Relaxation rate of a facilitated spin chain with a softened constraint

In equilibrium the sites of an infinite chain independently hold 0 or 1, with probabilities 2/3 and 1/3. Site i is redrawn at rate 1 if at least one of the sets {i − 2, i − 1}, {i − 2, i + 2}, {i − 1, i + 2} and {i + 1, i + 2} holds only 1's, and at rate 1/20 otherwise. Bound the generator's gap Δ.

All bounds are rounded outwards (lower ones down, upper ones up). The percentage width comes from the printed bounds, as does the percentage after “at least”, which is rounded down.

Minus the generator is H = Σhᵢ, where hᵢ = g(1 − average over site i), and the rate g depends on the context, which is written with a dot for that site. Comparison with independent sites gives Δ ≥ 1/20.

On 2 free sites (in parentheses) between fixed ones, the nonzero blocks of H are
00(00,01,10,11)00 (and 1 more with this spectrum): [[2,−1,−1,0], [−2,3,0,−1], [−2,0,3,−1], [0,−2,−2,4]]/60, eigenvalues 0, 1/20 (×2), 1/10
00(00,01,10,11)01 (and 3 more with this spectrum): [[2,−1,−1,0], [−2,3,0,−1], [−2,0,22,−20], [0,−2,−40,42]]/60, characteristic polynomial x(20x − 1)(600x² − 660x + 41), eigenvalues 0, 1/20, (33 − √843)/60, (33 + √843)/60
00(00,01,10,11)11 (and 3 more with this spectrum): [[21,−20,−1,0], [−40,60,0,−20], [−2,0,22,−20], [0,−40,−40,80]]/60, characteristic polynomial x(x − 1)(60x² − 123x + 25), eigenvalues 0, 0.229, 1, 1.82
01(00,01,10,11)01 (and 1 more with this spectrum): [[21,−20,−1,0], [−40,41,0,−1], [−2,0,22,−20], [0,−2,−40,42]]/60, eigenvalues 0, 1/20, 1, 21/20
01(00,01,10,11)11 (and 3 more with this spectrum): [[2,−1,−1,0], [−2,3,0,−1], [−2,0,3,−1], [0,−2,−2,4]]/3, eigenvalues 0, 1 (×2), 2

On 3 free sites, the slowest blocks of H are
00(000,001,010,011,100,101,110,111)00: [[3,−1,−1,0,−1,0,0,0], [−2,4,0,−1,0,−1,0,0], [−2,0,4,−1,0,0,−1,0], [0,−2,−2,24,0,0,0,−20], [−2,0,0,0,4,−1,−1,0], [0,−2,0,0,−2,5,0,−1], [0,0,−2,0,−2,0,24,−20], [0,0,0,−40,0,−2,−40,82]]/60, characteristic polynomial x(20x − 1)(10x − 1)(1800x² − 840x + 47)(36000x³ − 67800x² + 11060x − 407), eigenvalues 0, 1/20, 0.0544, (14 − √102)/60, 1/10, …
00(000,001,010,011,100,101,110,111)01: [[3,−1,−1,0,−1,0,0,0], [−2,4,0,−1,0,−1,0,0], [−2,0,23,−20,0,0,−1,0], [0,−2,−40,62,0,0,0,−20], [−2,0,0,0,23,−20,−1,0], [0,−2,0,0,−40,43,0,−1], [0,0,−2,0,−2,0,24,−20], [0,0,0,−40,0,−2,−40,82]]/60, eigenvalues 0, 1/20, 0.0641, 0.0822, 0.265, …

Upper bounds. A test function Σₓe^(ikx)uₓ gives Δ ≤ f/S, its Dirichlet form over its variance, per site. Below, [w] is 1 where the string w occurs and 0 elsewhere. For u = [0000] at k = 0, f sums probability × rate × |change|² over one direction of each move that contributes: 000(1→0)000 64/2187 × 1/30 × 16; 000(1→0)001 32/2187 × 1/30 × 9; 000(1→0)01 16/729 × 1/30 × 4; 000(1→0)10 16/729 × 1/30 × 1; 000(1→0)11 8/729 × 2/3 × 1; 100(1→0)000 32/2187 × 1/30 × 9; 100(1→0)001 16/2187 × 1/30 × 4; 100(1→0)01 8/729 × 1/30 × 1; 10(1→0)000 16/729 × 1/30 × 4; 10(1→0)001 8/729 × 1/30 × 1; 01(1→0)000 16/729 × 1/30 × 1; 11(1→0)000 8/729 × 2/3 × 1. S is the Fourier sum of the covariances at all distances, and both come from unrounded values. The best few distinct bounds from each length of string, with k the best multiple of π/2 or π/3 for each u:
u | mean | covariance at distance 0, 1, … | k | S | f | Δ ≤
[0] | 2/3 | 2/9 | 0 | 2/9 | 278/3645 | 139/405
[00] | 4/9 | 20/81, 8/81 | 0 | 4/9 | 394/3645 | 197/810
[01] | 2/9 | 14/81, −4/81 | π | 22/81 | 124/1215 | 62/165
[000] | 8/27 | 152/729, 80/729, 32/729 | 0 | 376/729 | 232/3645 | 29/235
[010] | 4/27 | 92/729, −16/729, 8/729 | π | 140/729 | 154/3645 | 11/50
[0000] | 16/81 | 1040/6561, 608/6561, 320/6561, 128/6561 | 0 | 3152/6561 | 1576/32805 | 1/10
[00000] | 32/243 | 0.114, 0.0704, 0.0412, 0.0217, … | 0 | 0.398 | 0.0413 | 0.104
[000000] | 64/729 | 0.0801, 0.0508, 0.0313, 0.0183, … | 0 | 0.308 | 0.0341 | 0.111
Optimizing u on 2, 3, 7, 9 sites (2, 4, 64, 256 parameters, 0.4 s) gives Δ ≤ 0.240, 0.0998, 0.0795, 0.0786 at k = 0.

Lower bounds. Let εₘ be the least nonzero level of m consecutive terms with the worst fixed boundary. Terms more than 2 apart commute, so their products are ≥ 0, and ‖h‖ ≤ 1. Squaring the block and adding its translates, as Knabe did, then gives Δ ≥ (mεₘ − 2²)/(m − 2), which no length below makes positive. More flexibly, a semidefinite program makes Σᵢⱼhᵢhⱼ/(m − |i − j|) − γΣhᵢ/m + Y⊗1 − 1⊗Y ≥ 0 on the block, where Y acts on the excited states of m − 1 terms, within each class of strings that they connect. Over all translates Y cancels and only distant products are missing, so H² ≥ γH and Δ ≥ γ.
m | largest matrix | εₘ ≥ | that boundary | unknowns in Y | γ | seconds
3 | 8 | 1/20 | 00…00 | 96 | fails (≈ −0.28) | 0.03
4 | 16 | 0.0562 | 00…00 | 448 | fails (≈ −0.049) | 0.07
5 | 32 | 0.0576 | 00…00 | 1920 | 0.0711 | 2
6 | 64 | 0.0621 | 00…00 | 7936 | 0.0739 | 52
7 | 128 | 0.0634 | 00…00 | – | not run | 0.1
8 | 256 | 0.0654 | 00…00 | – | not run | 0.5

What mattered at m = 5. Each version of that inequality is limited by a worst block state (uncertified), whose products at distance 0, 1, … add up to about the best γ, in units of its energy. With Y = 0 it has 6, 52, 16, 21, 5% of its energy on successive terms, whereas Y forces equal shares.
version | % of its energy in the leading contexts | products by distance | γ
Y = 0 | 00·11: 19, 01·11: 16, 00·00: 14, 01·01: 12, the rest: 39 | 0.639, −0.070, −0.720, 0.013, 0.012 | none
no products beyond distance 2 | 00·00: 12, 00·11: 12, 11·00: 10, 11·10: 9, the rest: 57 | 0.593, −0.191, −0.475 | none
full | 00·00: 47, 01·00: 14, 00·10: 14, 00·01: 5, the rest: 20 | 0.1666, −0.0472, −0.0702, 0.0110, 0.0110 | 0.0711

So 0.0739 ≤ Δ ≤ 0.0786, a width of 6.0% of the upper bound. The level ε₈ ≤ 0.0655, with 10, 11, 8, 11, 10, 13, 11, 26% of its energy on successive terms, lies at least 11% below Δ: the ends put it inside the bulk gap.